The order of the low levels of O₂¹⁴⁺ at R = 0.25 bohr

Two electrons move in the continuum around fixed nuclei: O(1) and O(2) are a distance R apart, where R = 0.25. In atomic units Ĥ = h₁ + h₂ + 1/r₁₂, with h = −∇²/2 − 8/r_O(1) − 8/r_O(2). Energies omit the nuclear repulsion, 64/0.25 = 256. The point group is D∞h, of whose rotations about the z axis only multiples of 45° are used to sort the states. Levels are numbered 1¹Σg⁺, 2¹Σg⁺, … in each sector. How much of their order can be proved?

Bounds are rounded outwards (lower ones down, upper ones up). Gaps come from the printed numbers.

The states of h below −6.3 are counted by the eigenvalues above 1 of its Birman–Schwinger kernel. Expanding that in 1300 Sturmians, with a bound on the rest, shows that eigenvalue number 31 is at most 0.939, so there are only 30: 6×σg + 4×σu + 4×πu + 2×πg + 2×δg + δu + φu. Gaussian orbitals |i⟩ approximate those, and πg + σu + 2×σg + πu more allow for correlation. Bounds on their residuals prove h ≥ Σ eᵢ|i⟩⟨i| − 6.3(1 − P), where P projects on all 37. These are the main ones used below, with their radius about the centre of charge and their e:

orbital | √⟨r²⟩ | e
1σg | 0.193 | −70.571
1σu | 0.274 | −42.724
1πu | 0.403 | −27.442
2σg | 0.558 | −23.096
2σu | 0.74 | −16.347
3σg | 0.65 | −15.090
1πg | 0.69 | −14.509
1δg | 0.74 | −13.615
2πu | 0.93 | −12.856
4σg | 1.1 | −11.372
3σu | 1.4 | −8.789

Without repulsion a configuration has its bare energy, the sum of its e. A state with an electron outside P is only known to lie above −70.571 − 6.3 = −76.871, a ceiling on every bound from these orbitals. Bazley's projection restores part of the repulsion: by Cauchy–Schwarz, 1/r₁₂ is at least the operator that is (Q r₁₂ Q)⁻¹ on a set Q of configurations and 0 elsewhere, so that replacement lowers every level. Here Q holds all 1369 products, and the true Ĥ in the same space gives upper bounds (17 s). Each gap is relative to the level's distance below the one-electron ion at −70.569.

level | leading configuration (uncertified) | its bare energy | lower | upper | gap
1¹Σg⁺ | (1σg)² over 99% | −70.571 − 70.571 = −141.142 | −136.327 | −135.942 | 0.59%
1³Σu⁺ | 1σg 1σu over 99% | −70.571 − 42.724 = −113.295 | −110.180 | −110.111 | 0.17%
1¹Σu⁺ | 1σg 1σu over 99% | −70.571 − 42.724 = −113.295 | −108.405 | −107.893 | 1.4%
1³Πu | 1σg 1πu over 99% | −70.571 − 27.442 = −98.013 | −95.404 | −95.330 | 0.30%
1¹Πu | 1σg 1πu over 99% | −70.571 − 27.442 = −98.013 | −94.989 | −94.764 | 0.93%
1³Σg⁺ | 1σg 2σg over 99% | −70.571 − 23.096 = −93.667 | −91.635 | −91.604 | 0.15%
2¹Σg⁺ | 1σg 2σg over 99% | −70.571 − 23.096 = −93.667 | −91.346 | −91.214 | 0.64%
2³Σu⁺ | 1σg 2σu over 99% | −70.571 − 16.347 = −86.918 | −85.297 | −85.247 | 0.34%
2¹Σu⁺ | 1σg 2σu 99% | −70.571 − 16.347 = −86.918 | −85.134 | −85.006 | 0.89%
3¹Σg⁺ | 1σg 3σg 96% | −70.571 − 15.090 = −85.661 | −83.886 | −83.787 | 0.75%
2³Σg⁺ | 1σg 3σg 99% | −70.571 − 15.090 = −85.661 | −83.881 | −83.795 | 0.65%
1³Πg | 1σg 1πg 99% | −70.571 − 14.509 = −85.080 | −83.398 | −83.330 | 0.53%
1¹Πg | 1σg 1πg 99% | −70.571 − 14.509 = −85.080 | −83.374 | −83.291 | 0.65%
1³Δg | 1σg 1δg over 99% | −70.571 − 13.615 = −84.186 | −82.713 | −82.575 | 1.1%
1¹Δg | 1σg 1δg 99% | −70.571 − 13.615 = −84.186 | −82.708 | −82.554 | 1.3%
2³Πu | 1σg 2πu 99% | −70.571 − 12.856 = −83.427 | −82.079 | −82.038 | 0.36%
2¹Πu | 1σg 2πu 98% | −70.571 − 12.856 = −83.427 | −81.985 | −81.894 | 0.80%
4¹Σg⁺ | (1σu)² 96% | −42.724 − 42.724 = −85.448 | −81.765 | −81.383 | 3.5%
3³Σg⁺ | 1σg 4σg 99% | −70.571 − 11.372 = −81.943 | −80.821 | −80.791 | 0.29%
5¹Σg⁺ | 1σg 4σg 98% | −70.571 − 11.372 = −81.943 | −80.740 | −80.672 | 0.67%
3³Σu⁺ | 1σg 3σu over 99% | −70.571 − 8.789 = −79.360 | −78.460 | −78.374 | 1.1%
3¹Σu⁺ | 1σg 3σu 99% | −70.571 − 8.789 = −79.360 | −78.406 | −78.276 | 1.7%

The same calculation puts every other level at −77.977 or above, so exactly 8·1 + 4·2 + 6·3 + 4·6 = 58 states lie lower, counting each level's spin and spatial degeneracy. The proved order is 1¹Σg⁺ < 1³Σu⁺ < 1¹Σu⁺ < 1³Πu < 1¹Πu < 1³Σg⁺ < 2¹Σg⁺ < 2³Σu⁺ < 2¹Σu⁺ < {3¹Σg⁺, 2³Σg⁺} < {1³Πg, 1¹Πg} < {1³Δg, 1¹Δg} < 2³Πu < 2¹Πu < 4¹Σg⁺ < 3³Σg⁺ < 5¹Σg⁺ < {3³Σu⁺, 3¹Σu⁺}, with overlapping enclosures in braces. Repulsion puts 2¹Πu below 4¹Σg⁺, although 1σg 2πu starts 2.021 above (1σu)².

Separate Temple–Lehmann bounds with correlated Gaussians narrow 1¹Σg⁺ to [−135.952849, −135.9528244], 1³Σu⁺ to [−110.115028, −110.114891], 1¹Σu⁺ to [−107.915175, −107.914894] and 2¹Σg⁺ to [−91.22604, −91.22577].

Where one configuration makes up at least half of both a triplet and a singlet of the same symmetry, the best of these enclosures test Hund's rule. The means are those of the pure configuration in each spin:

configuration | levels | ⟨r₁₂⟩ | ⟨1/r₁₂⟩ | singlet − triplet | lower level
1σg 1σu | 1³Σu⁺, 1¹Σu⁺ | 0.361, 0.248 | 3.20, 5.54 | [2.199716, 2.200134] | triplet
1σg 1πu | 1³Πu, 1¹Πu | 0.434, 0.390 | 2.72, 3.35 | [0.341, 0.640] | triplet
1σg 2σg | 1³Σg⁺, 2¹Σg⁺ | 0.555, 0.545 | 2.09, 2.51 | [0.37796, 0.40923] | triplet
1σg 2σu | 2³Σu⁺, 2¹Σu⁺ | 0.714, 0.711 | 1.69, 1.94 | [0.113, 0.291] | triplet
1σg 3σg | 2³Σg⁺, 3¹Σg⁺ | 0.630, 0.628 | 1.91, 2.00 | [−0.091, 0.094] | undecided
1σg 1πg | 1³Πg, 1¹Πg | 0.665, 0.663 | 1.79, 1.84 | [−0.044, 0.107] | undecided
1σg 1δg | 1³Δg, 1¹Δg | 0.715, 0.714 | 1.64, 1.66 | [−0.133, 0.159] | undecided
1σg 2πu | 2³Πu, 2¹Πu | 0.891, 0.885 | 1.41, 1.56 | [0.053, 0.185] | triplet
1σg 4σg | 3³Σg⁺, 5¹Σg⁺ | 1.07, 1.07 | 1.16, 1.28 | [0.051, 0.149] | triplet
1σg 3σu | 3³Σu⁺, 3¹Σu⁺ | 1.33, 1.33 | 0.965, 1.05 | [−0.032, 0.184] | undecided